Inner projections for two fermions on a ring, with inverse-quartic repulsion

Two spin-polarized fermions on a ring have H = ½(p₁² + p₂²) + V, with V = 10/r⁴ along the chord r, for unit radius. E is the lowest level with total angular momentum 0.

Bounds are rounded outwards (lower ones down, upper ones up). Gaps come from the printed numbers.

Write the state as f(r) times the free state with momenta −1 and 1. On f, H = 1 + K + V, and means ⟨…⟩ have the weight r²(4 − r²)^(1/2) on [0, 2]. Here Krᵏ = ¼k(k + 4) rᵏ − k(k + 1) rᵏ⁻², so Kr = −2/r + (5/4)r and Kr² = −6 + 3r². Its levels are 0, 3, 8, … ⟨Krᵏ⟩ = 0 and ⟨r⟩ = μ = (64/15)/π ≈ 1.358122 give ⟨r⁻¹⟩ = (5/8)μ, ⟨r²⟩ = 2, ⟨r³⟩ = (16/7)μ, ⟨r⁴⟩ = 5, ⟨r⁵⟩ = (128/21)μ, ⟨r⁶⟩ = 14, ⟨r⁷⟩ = (4096/231)μ and ⟨r⁸⟩ = 42.

Schwarz's inequality gives V ≥ |g⟩⟨g|/⟨g²/V⟩ for any g. Choosing g = (K − ε)f makes this weaker repulsion solvable: it lifts as many of K's levels above ε as the quadratic form G = ⟨fg⟩ + ⟨g²/V⟩ has negative directions. Try f = 1, with Kf = 0 and 1/V = r⁴/10:
⟨r⁴f²⟩ = ⟨r⁴⟩ = 5.
So G = (1/2)ε² − ε, negative from 0 to 2.000. Hence E − 1 ≥ 2.000.

At ε = 2.365, one level must be lifted:
f = 1 − 9.6r + 14r²
g = 19.2/r − 86.365 + 10.704r + 8.89r²
⟨fg⟩ ≈ ⟨19.2/r − 270.685 + 1108.608r − 1302.9784r² + 64.512r³ + 124.46r⁴⟩ ≈ −532.1560
⟨g²/V⟩ ≈ ⟨36.864r² − 331.6416r³ + 786.99468r⁴ − 150.75259r⁵ − 142.09941r⁶ + 19.031712r⁷ + 7.90321r⁸⟩ ≈ 532.1103.
G ≈ −0.0457 < 0, so E − 1 ≥ 2.365. Bazley's projection on 1, 2, 4, 8 and 16 of K's eigenfunctions gives 2.000, 2.351, 2.3637, 2.369889 and 2.369906809.

Building f from the first n of 1, r, r², …, with Rayleigh–Ritz in r, r², r³, …, encloses E − 1. Gaps are relative to V's shift of this level, about 2.37.
n | lower | upper | gap | time
2 | 2.19 | 2.46 | 11% | 9 ms
3 | 2.365 | 2.388 | 0.97% | 10 ms
4 | 2.3678 | 2.3710 | 0.14% | 10 ms
6 | 2.36980 | 2.37016 | 0.015% | 20 ms
8 | 2.369881 | 2.369933 | 0.0022% | 40 ms
12 | 2.36990652 | 2.36990736 | 3.5×10⁻⁵% | 70 ms
16 | 2.369906886 | 2.369906906 | 8.4×10⁻⁷% | 0.11 s
So 3.369906886 ≤ E ≤ 3.369906906.